Random springs in a harmonic triangular lattice: the zero-point energy

Atoms of mass 1 on an infinite triangular lattice move in two dimensions. A spring along the unit vector d costs ½K(d·(x_i − x_j))², with K = 4 to first neighbours (3 springs per atom) and K = 1 to second neighbours (3 springs per atom). Independently, with probability 2/3, each spring has its stiffness multiplied by 1/9.
Bound the quantum ground-state energy per atom, e, with ħ = 1.

Bounds and ranges, including those in percent, are rounded outwards (lower ends down, upper ends up). Gaps and other percentages come from the printed bounds.

Let ξ = 1 or 1/9 be the factor on a spring's stiffness, so that ξ_k = ⟨ξᵏ⟩ = 11/27, 83/243, 731/2187, 6563/19683. With D the force-constant matrix in mass-weighted coordinates, e = ½ tr √D per atom. This is 3.7250 to 3.7253 if every ξ = 1, and 1.2416 to 1.2418 if every ξ = 1/9. It is jointly concave in the ξ's and, as a trace norm, jointly convex in their square roots. By Jensen's inequality, the uniform crystal with ξ = 11/27 gives e ≤ 2.378, and that with ξ = 25/81 = ⟨√ξ⟩² gives e ≥ 2.069. The latter is also the energy of two pure domains, up to rounding.

At most μ₀ = 2 modes per atom can have ω > 0. The moments μ_k = tr Dᵏ per atom are sums over closed walks on the springs. Staying on one has the weight K(1/m_i + 1/m_j), and stepping to another at the same atom ±K/m times the cosine of their angle. Using one spring j times brings a factor ξ_j:
μ₁ = 30ξ₁ = 110/9
μ₂ = 204ξ₂ + 348ξ₁² = 30968/243
μ₃ = 1560ξ₃ + 6840ξ₁ξ₂ + (5643/2)ξ₁³ = 2426179/1458
μ₄ = 12336ξ₄ + 68928ξ₁ξ₃ + (63279/2)ξ₂² + 117405ξ₁²ξ₂ + 11643ξ₁⁴ ≈ 24167.58

Now 2e sums ω over the modes, and μ_k sums ω²ᵏ. By Hölder's inequality, e ≤ ½√(μ₀μ₁) ≤ 2.473 and e ≥ ½√(μ₁³/μ₂) ≥ 1.892. Polynomials that are nonnegative for ω ≥ 0 and have no odd power beyond ω, summed over the modes, do better:
(ω − 1.5)²(ω − 4)²(ω² + 11ω + 36.25) = ω⁶ − 42.5ω⁴ + 841.5625ω² − 1996.5ω + 1305 ≥ 0, so 3993e ≤ 1305μ₀ + 841.5625μ₁ − 42.5μ₂ + μ₃, or e ≤ 2.290.
ω(ω − 2)²(ω − 4)²(11ω³ + 132ω² + 556ω + 864) = 11ω⁸ − 456ω⁶ + 6576ω⁴ − 47360ω² + 55296ω ≥ 0, so 110592e ≥ 47360μ₁ − 6576μ₂ + 456μ₃ − 11μ₄, or e ≥ 2.113.

Such polynomials with n double roots need the moments up to μ_2n, and the best roots are Gauss nodes. The moments are exact, from an expansion in the fluctuations of ξ with the listed number of terms.
n | μ_2n/μ_(2n−1) | terms | e ≥ | e ≤ | gap/upper bound | seconds from n − 1 to n
2 | 14.5 | 2148 | 2.125 | 2.283 | 6.9% | 0.01
3 | 16.1 | 45400 | 2.196 | 2.258 | 2.7% | 0.3
4 | 17.1 | 901682 | 2.219 | 2.250 | 1.4% | 5
In all, 2.219 ≤ e ≤ 2.250.

The random mixture lies 7.2% to 8.8% above two pure domains. At other probabilities, with n = 3:
probability | μ₁ | μ₂ | e ≥ | e ≤ | excess over domains
0.1 | 82/3 | 472.73 | 3.5145 | 3.5439 | 1.0% to 2.0%
0.25 | 70/3 | 9832/27 | 3.207 | 3.244 | 3.3% to 4.6%
0.5 | 50/3 | 632/3 | 2.631 | 2.683 | 5.9% to 8.1%
0.75 | 10 | 824/9 | 1.963 | 2.027 | 5.3% to 8.9%
0.9 | 6 | 2744/75 | 1.519 | 1.579 | 1.9% to 6.0%